Ground state of 28 particles with the Riesz repulsion 1/r² in a 2D quartic trap

28 identical classical particles move in 2 dimensions, each with the energy U = ρ⁴/4 at distance ρ from the centre. Each of the 378 pairs adds v = 1/r², with r the straight-line distance. Enclose the lowest energy E₀ over all configurations.

Bounds are rounded outwards (lower ones down, upper ones up). Gaps come from the printed bounds.

The tangent in r² at r = 2.21 gives v ≥ 0.40949 − 0.041921r² (rounded outwards). As Σ_pairs r² ≤ 28 Σρ², each particle is left with U − 1.173788ρ² ≥ −1.3778, and E₀ ≥ 116. A regular 28-gon at ρ = 2.01 has the distances 0.45, 0.895, 1.328, 1.744, 2.139, 2.506, 2.843, 3.143, 3.404, 3.622, 3.794, 3.919, 3.995, 4.02. Unrounded, they give v = 4.94, 1.25, 0.567, 0.329, 0.219, 0.159, 0.124, 0.101, 0.0863, 0.0762, 0.0695, 0.0651, 0.0627, 0.0619, with U = 4.0806, so E₀ ≤ 341.

The best of 600 numerical descents (one mirror line), with its particles grouped by ρ, and with distances and energies from the unrounded positions:
particles | ρ | azimuths φ (°) | nearest r | ΣU | Σv within
3 | 0.5 to 0.51 | 61 179 300 | 0.86 to 0.87 | 0.05 | 3.94
10 | 1.18 to 1.35 | 12 48 84 120 156 192 228 264 300 336 | 0.78 to 0.81 | 6.91 | 24.77
15 | 2.02 to 2.13 | 0 24 47 72 97 120 143 169 193 216 240 264 287 313 337 | 0.78 to 0.83 | 68.58 | 32.76
Pairs between rows add 21.27 (1 with 2), 11.19 (1 with 3), 57.13 (2 with 3). The total, verified and rounded up, gives E₀ ≤ 226.60.

Let K(x, x′) = Σ_m K_m(ρ, ρ′) cos m(φ − φ′). If each K_m is a positive semidefinite form in a few functions of ρ, then Σ_ij K, with i = j included, is a sum of squares. Subtracting it and sharing the one-body terms among the pairs gives E₀ ≥ 378 min [v − 2K(x, x′) + W(x) + W(x′)] with W = [U − K(x, x)]/27. With functions adapted to the trial configuration above, a semidefinite program picks K at sampled positions, and the minimum is then bounded rigorously on small cells, and far out by the growth of U. Its dual, the relaxed optimum, is a pair distribution that no configuration need have. The table gives its (uncertified) particle count and mean ρ in zones cut midway between the rows above. Gaps are relative to 28a|v′(a)| = 84.7, with a = 0.813 the median nearest distance.
functions for m = 0, 1, … | relaxed optimum | lower bound | gap | seconds
4 2 2 1 1 | 3.35 at 0.68, 9.2 at 1.46, 15.45 at 1.85 | 184.1 | 50% | 5.0
5 3 3 2 2 1 1 1 | 2.39 at 0.54, 6.9 at 1.16, 18.71 at 1.89 | 208.3 | 22% | 7.6
6 5 4 4 3 3 3 2 2 1 1 1 | 1.76 at 0.35, 9.75 at 1.15, 16.49 at 2.02 | 223.14 | 4.1% | 8.5
8 7 6 6 5 5 5 4 4 3 3 3 2 2 1 1 1 1 | 3.6 at 0.57, 9.51 at 1.31, 14.89 at 2.07 | 225.95 | 0.77% | 14
11 9 9 8 8 7 7 7 6 6 5 5 5 4 4 3 3 3 2 2 2 1 1 1 | 3.41 at 0.55, 9.61 at 1.3, 14.98 at 2.07 | 226.11 | 0.58% | 41

A harmonic costs nothing on a thin ring where its own sum vanishes. On the trial's largest row, the unrounded angles give Σ_ij cos m(φ − φ′) = 0.0007, 0.01, 0.05, 0.002, 0.05, 0.0001, 0.01, 0.01, 3×10⁻⁵, 0.2, 0.02, 0.66, 0.21, 0.13 for m = 1 to 14. Of the best kernel's gap of 0.49 (with shares from unrounded values), 17% is the trial's Σ_ij K, led by m = 0 (7%). Passing from sampled positions to whole cells loses 56%, and the rest is pairs above the minimum.

The number n of particles with ρ < 0.8125 is 3 in the trial and 3.41 in the best kernel's relaxed optimum. Once n is fixed, pairs with two, one or no particles there can have separate minima. For n = 3 a new kernel gives 3 × 0.58924 + 75 × 0.5946 + 300 × 0.59935 ≥ 226.16. One more kernel is made for n = 0 to 2 together and one for n = 4 to 28 together (176 s in all), and each n takes the best bound from any kernel, the earlier ones included:
n | E, at least
0 | 226.85
1 | 226.64
2 | 226.37
3 | 226.16
4 | 226.12
5 | 226.41
6 to 28 | 226.73
Bounds above 226.60 rule out all but n = 2 to 5 for a ground state. In all, 226.12 ≤ E₀ ≤ 226.60, a gap of 0.57% against the tangent's 131%.